The mixture A₅B₃C₃ in a one-dimensional trap, with contact forces

Five bosons A of mass 1, three bosons B of mass 1 and three bosons C of mass 2 move in ℝ, each with p²/2m + ½mx² (ħ = ω = 1). A pair at distance r has V = 0.5δ(r) for AA, V = δ(r) for AB, V = −δ(r) for AC, V = −0.25δ(r) for BB, V = −0.5δ(r) for BC and V = 0.25δ(r) for CC. E is the ground-state energy.

Bounds, including those on the pairs' levels, are rounded outwards (lower ones down, upper ones up). The gap and percentages come from the printed numbers.

The total mass is 5 + 3 + 6 = 14. Post's identity makes H − 1/2 a sum of pair terms ½wp² + ½kr² + V, with k = mm′/14 and w = (m + m′)²/(14mm′). For gδ(r) the lowest level is η√(wk), where 2Γ(¾ − η/2)/Γ(¼ − η/2) = −γ and γ = g/(w³k)^¼.
pair | number | k | w | √(wk) | γ | η | level ≥
AA | 10 | 1/14 | 2/7 | 0.14286 | 2.4749 | 1.14074 | 0.1629
AB | 15 | 1/14 | 2/7 | 0.1429 | 4.950 | 1.2943 | 0.1849
AC | 15 | 1/7 | 9/28 | 0.214286 | −3.81031738 | −7.242177 | −1.5519
BB | 3 | 1/14 | 2/7 | 0.1429 | −1.23744 | −0.6443 | −0.0921
BC | 9 | 1/7 | 9/28 | 0.2143 | −1.90516 | −1.7521 | −0.3755
CC | 3 | 2/7 | 2/7 | 0.2857 | 0.8750 | 0.8583 | 0.2452
So E ≥ 0.5 + 10 × 0.1629 + 15 × 0.1849 − 15 × 1.5519 − 3 × 0.0921 − 9 × 0.3755 + 3 × 0.2452 = −21.2962.

The internal kinetic energy of A₅, B₃ and C₃ can be reshared, since any normalized mix of pᵢ − P/N, pⱼ − P′/N′ and two species' relative momentum is conjugate to r, with P and P′ their total momenta. A share s from N bosons of total mass M gives like pairs w = 4s/M, and n unlike pairs √w = Σ√(s(N − 1)²/Mn) + √((M + M′)²/14MM′n). A gives 0.039 (was 5/14) to AA, 0.023 (was 3/14) to AB and 0.938 (was 3/7) to AC; B gives 0.1 (was 5/14) to AB, 0.186 (was 3/14) to BB and 0.714 (was 3/7) to BC; C gives 0.825 (was 5/14) to AC, 0.141 (was 3/14) to BC and 0.034 (was 3/7) to CC (0.20 s to optimize).
pair | w, rounded down | √(wk) | γ | η | level ≥
AA | 0.039 × 4/5 ≥ 0.031200 | 0.04721 | 13.03 | 1.4161 | 0.0668
AB | [√(0.023 × 16/75) + √(0.1 × 4/45) + √(32/1575)]² ≥ 0.094167 | 0.08201 | 11.38 | 1.4045 | 0.1151
AC | [√(0.938 × 16/75) + √(0.825 × 2/45) + √(121/6300)]² ≥ 0.60435 | 0.29383 | −2.373057 | −2.77330 | −0.8149
BB | 0.186 × 4/3 ≥ 0.24800 | 0.1331 | −1.37605 | −0.8420 | −0.1121
BC | [√(0.714 × 4/27) + √(0.141 × 2/27) + √(1/28)]² ≥ 0.37996 | 0.23298 | −1.68051 | −1.33482 | −0.3110
CC | 0.034 × 2/3 ≥ 0.022666 | 0.08047 | 5.854 | 1.3227 | 0.1064
Now E ≥ 0.5 + 10 × 0.0668 + 15 × 0.1151 − 15 × 0.8149 − 3 × 0.1121 − 9 × 0.3110 + 3 × 0.1064 = −12.1451.

From above take exp(−½Σar²), with a = 0.0288 for AA, −0.0209 for AB, 0.615 for AC, 0.161 for BB, 0.113 for BC and 0.33 for CC. A pair has ⟨r²⟩ = (1/2)R and ⟨δ⟩ = 1/√(πR), where R is its resistance in a network of conductances a. Modes within A have stiffness 5 × 0.0288 − 3 × 0.0209 + 3 × 0.615 = 1.9263, within B have stiffness −5 × 0.0209 + 3 × 0.161 + 3 × 0.113 = 0.7175 and within C have stiffness 5 × 0.615 + 3 × 0.113 + 3 × 0.33 = 4.404. Energies are rounded up.
pair | R | (1/4)a(1/m + 1/m′) | (1/4)kR | ⟨V⟩ | all such pairs
AA | 2/1.9263 ≈ 1.038 | 0.0144 | 0.0186 | 0.2769 | 3.0990
AB | (4/5)/1.9263 + (2/3)/0.7175 + 1/0.6025 ≈ 3.004 | −0.0104 | 0.0537 | 0.3256 | 5.5335
AC | (4/5)/1.9263 + (2/3)/4.404 + 1/8.772 ≈ 0.6807 | 0.2307 | 0.0244 | −0.6838 | −6.4305
BB | 2/0.7175 ≈ 2.787 | 0.0805 | 0.0498 | −0.0844 | 0.1377
BC | (2/3)/0.7175 + (2/3)/4.404 + 1/0.6925 ≈ 2.525 | 0.0424 | 0.0902 | −0.1775 | −0.4041
CC | 2/4.404 ≈ 0.4541 | 0.0825 | 0.0325 | 0.2094 | 0.9732
With the centre of mass, E ≤ 3.4088.

So −12.1451 ≤ E ≤ 3.4088. The gap 15.5539 is 76% of the trial state's Σ|⟨V⟩| = 20.4, and resharing closed 37% of Post's. Gaussians of the unrounded widths overshoot the reshared levels by totals of 2.3621 for AA, 4.0806 for AB, 5.6620 for AC, 0.2992 for BB, 2.3519 for BC and 0.4439 for CC, leaving 0.3542 for the trial state's extra kinetic energy and rounding. Attraction wins, as E is below the free 5.5.

Changing only AB gives:
V for AB | A's share to AB | Post | reshared | upper
−δ(r) | 0.436 | −50.299 | −36.386 | −16.183
0.5δ(r) | 0.017 | −21.627 | −12.244 | 0.586
2δ(r) | 0.026 | −21.090 | −12.084 | 7.562